Two equal rooms joined by two doors

The hard box 0 < x < 22, 0 < y < 9 has a thin hard wall at x = 11, open for 0 < y < 4 and 5 < y < 8. Bound the lowest levels of the continuum −∇².

Bounds, including those on the lowest level's shift, are rounded outwards (lower ones down, upper ones up). Gaps and the shift come from the printed numbers.

Without the wall, the first levels are 565π²/39204 = 0.1422 and 202π²/9801 = 0.203414. With the doors shut, the first is 202π²/9801 = 0.203414. At energy E, the mode sin qy with q = mπ/9 has κ = √(q² − E), and with unit value at the wall and zero at both ends, its slope drops there by D = 2κ coth 11κ.

Weinstein's method lowers the levels by relaxing ψ = 0 on the wall to the single condition ∫gψ dy = 0. Take g = 12 on (4, 4.25), 6 on (4.25, 4.75), 12 on (4.75, 5), 6 on (8, 8.25) and 1 on (8.25, 9), so that G = ∫g sin qy dy = [12 cos(4q) − 6 cos(17q/4) + 6 cos(19q/4) − 12 cos(5q) + 6 cos(8q) − 5 cos(33q/4) − cos(9q)]/q. At E = 0.184:

m | κ | D | G | G²/D ≤
1 | 0.2493i | −1.182 | 9.492 | −76.22
2 | 0.5508 | 1.102 | −1.051 | 1.01
3 | 0.9553 | 1.9106 | −7.0270 | 25.85
4 | 1.3287 | 2.657 | −1.760 | 1.17
5 | 1.692 | 3.384 | 9.540 | 26.90
6 | 2.050 | 4.100 | −1.910 | 0.89
7 | 2.4055 | 4.811 | −4.652 | 4.50
8 | 2.7594 | 5.519 | −1.482 | 0.40
9 | 3.112 | 6.224 | 6.041 | 5.87
10 | 3.464 | 6.928 | −0.661 | 0.07

The later terms add at most 7.82, for a total of at most −1.74. A negative total means that the constraint removes the one level below E, so λ₁ ≥ 0.184. From above, let ψ solve −∇²ψ = Eψ in each room. Across the doors it is piecewise linear, with 0 at the ends and 6 at 2, 5 at 3.5, 5 at 5.5, 5 at 6.5 and 3 at 7.5. Its transform is F = [11/3 sin(2q) + 28/3 sin(7q/2) − 10 sin(4q) − 10 sin(5q) + 10 sin(11q/2) + 2 sin(13q/2) + 4 sin(15q/2) − 6 sin(8q)]/q². At E = 0.187:

m | κ | D | F | F²D ≤
1 | 0.25525i | −1.472 | 18.9425 | −528.1
2 | 0.5481 | 1.096 | 3.294 | 11.9
3 | 0.95374 | 1.9075 | 9.6962 | 179.4
4 | 1.3276 | 2.655 | 2.585 | 17.8
5 | 1.691 | 3.382 | −7.634 | 197.1
6 | 2.0493 | 4.099 | 0.724 | 2.2
7 | 2.405 | 4.810 | 1.9823 | 19.0
8 | 2.759 | 5.518 | 0.270 | 0.5
9 | 3.1117 | 6.223 | −2.162 | 29.1
10 | 3.464 | 6.928 | 0.223 | 0.4

The later terms add at most 60.0, for a total of at most −10.7. This has the sign of ∫|∇ψ|² − Eψ², so λ₁ ≤ 0.187. With several functions of each kind the sums become matrices, whose negative eigenvalues count the levels. The first row below starts afresh, with a constant g on each piece of wall and a single hat function in each door, and later rows subdivide these, most finely near the wall's tips. Levels that the first row already fixes to within 0.05% are left out.

functions g, ψ | λ₁ | λ₃ | λ₅ | λ₁'s gap/shift | time
2, 2 | 0.1834 to 0.1914 | 0.374 to 0.399 | 0.517 to 0.537 | 44% | 0.1 s
7, 8 | 0.1843 to 0.1860 | 0.3769 to 0.3819 | 0.5246 to 0.5284 | 9.3% | 0.1 s
14, 18 | 0.18485 to 0.18525 | 0.3783 to 0.3796 | 0.5255 to 0.5264 | 2.2% | 0.2 s
31, 37 | 0.185011 to 0.185048 | 0.3788 to 0.3790 | 0.5258 to 0.5260 | 0.20% | 0.5 s

The shift of λ₁ from the shut room is 0.01836 to 0.01841, and the table divides by the first. This shift is also the splitting from the lowest odd state, since that ignores the doors.